Exactly solvable pieces for the SU(3) Heisenberg model on the staggered dimer square lattice, J = (1, 2/3, 1/3)

SU(3) spins, each with three colours, sit on the infinite staggered dimer square lattice. Its 2D cell has two sites (A1, A2), and A2(−1,1) is A2 shifted by (−1,1) cells. Each cell's four bonds form three symmetry classes:
class 1, J₁ = 1: A1–A2 (making dimers)
class 2, J₂ = 2/3: A1–A2(−1,1) (making dimers)
class 3, J₃ = 1/3: A1–A2(−1,0), A1–A2(0,1) (making chains)
H = Σ J Pᵢⱼ counts each bond once, and Pᵢⱼ swaps two sites' colours. Bound the ground-state energy per site, e.

Decimal bounds are rounded outwards (lower ones down, upper ones up). Gaps and percentages come from the printed numbers.

Let pₖ be the mean of ⟨P⟩ over class k. The classes have 1/2, 1/2 and 1 bonds per site, so e = (1/2)p₁ + (1/3)p₂ + (1/3)p₃. An operator inequality on a small piece, averaged over its symmetry copies, constrains p₁, p₂ and p₃ in any state. Minimizing e under such constraints gives a lower bound. A piece's sites are numbered as listed. The sum C of all swaps within a set equals Σ (column − row) over the boxes of its Young diagram, which has at most three rows, and subsets' diagrams combine by the Littlewood–Richardson rule. Diagrams are given by row lengths, in the order of the C terms.

Single bonds allow −1 ≤ p₁, p₂, p₃ ≤ 1, so e ≥ −7/6, with the optimum p = (−1, −1, −1).

Stars.
(a) On the three-arm star {A1, A2, A2(−1,0), A2(−1,1)}, P₁₂+P₁₃+P₁₄ = C(1…4) − C(2…4) has minimum −2, at [2,1,1] [2,1] (C = −2, 0), and next −1, at [3,1] [3] (C = 2, 3). Its bonds 1–2 (class 1), 1–4 (class 2) and 1–3 (class 3) give p₁ + p₂ + p₃ ≥ −2, which the last optimum's −3 violates.
By p₁ ≥ −1 and (a), e = (1/6)p₁ + (1/3)(p₁ + p₂ + p₃) ≥ −1/6 − 2/3 = −5/6, now at p = (−1, −1, 0).

Complete multipartite pieces.
(b) On the square {A1, A1(1,0), A2, A2(0,1)} (opposite corners first), P₁₃+P₁₄+P₂₃+P₂₄ = C(1…4) − C(3,4) − C(1,2) has minimum −2, at [2,1,1] [2] [1,1] (C = −2, 1, −1) and [2,2] [2] [2] (C = 0, 1, 1), up to swapping like groups of sites, and next 0, for example at [2,1,1] [1,1] [1,1] (C = −2, −1, −1). Its bonds 1–3 (class 1), 2–4 (class 2) and 1–4, 2–3 (class 3) give p₁ + p₂ + 2p₃ ≥ −2, which the last optimum's −2 just meets.
They gain nothing, as p = (−1, −1, 0) still satisfies the one inequality kept for these pieces.

Trial states give upper bounds.
A group of n sites, antisymmetrized in n colours, has P = −1 inside. Between groups of n and m sites with s colours in common, ⟨P⟩ = s/(nm).
Colour {A1, A2} with 1,2, {A1(0,1), A2(0,1)} with 1,3 and {A1(0,2), A2(0,2)} with 2,3, and repeat by (1,1) and (1,−2). Then p₁ = −1, p₂ = 1/4 and p₃ = 1/4, so e ≤ −1/3 < −0.3333.
Random colours have e = 7/18, and the trial state gains 13/18 on that.

Each row keeps the pieces above it, except in the last column. Gaps run from the exact fractions above to the −1/3 of the trial state, relative to that gain.
pieces added | inequalities kept for these pieces (the strongest for each left side) | e ≥ | gap | e ≥ from these and single bonds
single bonds | 6 | −1.1667 | 115% | −1.1667
stars | 8 | −0.8334 | 69% | −0.8334
complete multipartite pieces | 1 | −0.8334 | 69% | −0.8334
The last column also rests on:
  for complete multipartite pieces, e = (1/3)p₁ + (1/6)p₂ + (1/6)(p₁ + p₂ + 2p₃) ≥ −1/3 − 1/6 − 1/3 = −5/6
Of the inequalities kept in all rows together, seven aren't printed above, as no bound in the table needs them.

So −0.8334 ≤ e ≤ −0.3333. The trial state leaves slack 0 in p₁ ≥ −1 and 3/2 in (a). Multiplied by 1/6 and 1/3, that is 0% and 100% of the gap of 1/2. With e ≤ −1/3, the inequalities above force p₁ ≤ 0.500.

Varying J₂ alone also uses:
  p₁ + 2p₃ ≥ −2, from equal weights on the three-arm star {A1, A2, A2(−1,0), A2(0,1)}
The bound is then a broken line:
J₂ | optimal p | e ≥
0 to 1/3 | (−1, 0, −1/2) | −2/3
1/3 to 2 | (−1, −1, 0) | −1/2 − (1/2)J₂